A renormalized lower bound for a spin-½ chain with XXZ, ZZX and YY terms

Each site n ∈ ℤ has a spin ½, with Pauli matrices Xₙ, Yₙ, Zₙ, and

H = Σₙ [XₙXₙ₊₁Zₙ₊₂ + ZₙZₙ₊₁Xₙ₊₂ − 0.5 YₙYₙ₊₁].

Bound the ground-state energy per site, e, by consistent marginals that a matrix-product tensor compresses.

Bounds are rounded outwards (lower ones down, upper ones up). Gaps come from the printed numbers.

Take the matrix-product state with A(↑) = [[−3, 4], [−4, −1]] and A(↓) = [[8, 2], [−2, 3]]. On the entries 11, 12, 22 of a symmetric M, its transfer map M → ΣAMAᵀ is [[73, 8, 20], [−4, 7, 2], [20, −4, 10]], with leading eigenvalue 78.51. Contracting with the left and right fixed points [[0.772, 0.037], [0.037, 0.228]] and [[0.772, −0.037], [−0.037, 0.228]] (shown rounded) gives ⟨XₙXₙ₊₁Zₙ₊₂⟩ = −0.3382, ⟨ZₙZₙ₊₁Xₙ₊₂⟩ = −0.3081 and ⟨YₙYₙ₊₁⟩ = 0.5332, so e ≤ −0.912. Bond dimension χ = 48 gives e ≤ −1.022. The best product state found has −0.707, which puts the correlation energy at about 0.315. Gaps to −1.022, in brackets below, are fractions of that.

Minimizing the energy over density matrices of a window whose left and right marginals agree gives e ≥ −1.915 on 3 sites (283%), −1.170 on 4 (47%), −1.167 on 5 (46%), −1.167 on 6 (46%) and −1.077 on 7 (17%), the last in 2 s.

Beyond six sites, keep only ω = (1⊗W⊗1)ρ(1⊗W⊗1)ᵀ, of side 4χ², where W sends the inner spins to the product of their matrices: ↑↑ → [[−7, −16], [16, −15]], ↑↓ → [[−32, 6], [−30, −11]], ↓↑ → [[−32, 30], [−6, −11]], ↓↓ → [[60, 22], [−22, 5]], and so on. If R and L multiply in one more spin's matrix on the right and on the left, the next length's ω′ ⪰ 0 has tr_right ω′ = (1⊗R)ω(1⊗R)ᵀ and tr_left ω′ = (L⊗1)ω(L⊗1)ᵀ. The true state meets all these conditions whatever the tensor, so each entry below is a lower bound on e. A column ends when it stalls, closes the gap or grows costly.

sites | side of ρ | the tensor above | a χ = 3 tensor with energy −0.957 | a χ = 4 tensor with energy −0.992
8 | 256 | −1.090 (22%), 0.2 s | −1.081 (19%), 0.5 s | −1.078 (18%), 3 s
12 | 4096 | −1.089 (21%), 0.3 s | −1.074 (17%), 1 s | −1.061 (12%), 12 s
16 | 65536 | −1.089 (21%), 0.5 s | −1.073 (16%), 3 s | −1.057 (11%), 22 s
24 | 2²⁴ | not run | −1.072 (16%), 4 s | −1.057 (11%), 41 s

Compression leaves a gap of 0.035 at best in this table, 1.6 times smaller than the 0.055 of seven full sites. A random χ = 2 tensor gives −1.104 (26%) on 12 sites. Altogether −1.057 ≤ e ≤ −1.022. The lower bound comes from the table's entry for 24 sites and χ = 4, and the upper from the state with χ = 48, by separate certificates that are not printed.

uncertified mean | optimum on 24 sites, χ = 4 | a trial state of large χ
XₙXₙ₊₁Zₙ₊₂ | −0.3684 | −0.3464
ZₙZₙ₊₁Xₙ₊₂ | −0.3684 | −0.3464
YₙYₙ₊₁ | 0.6384 | 0.6590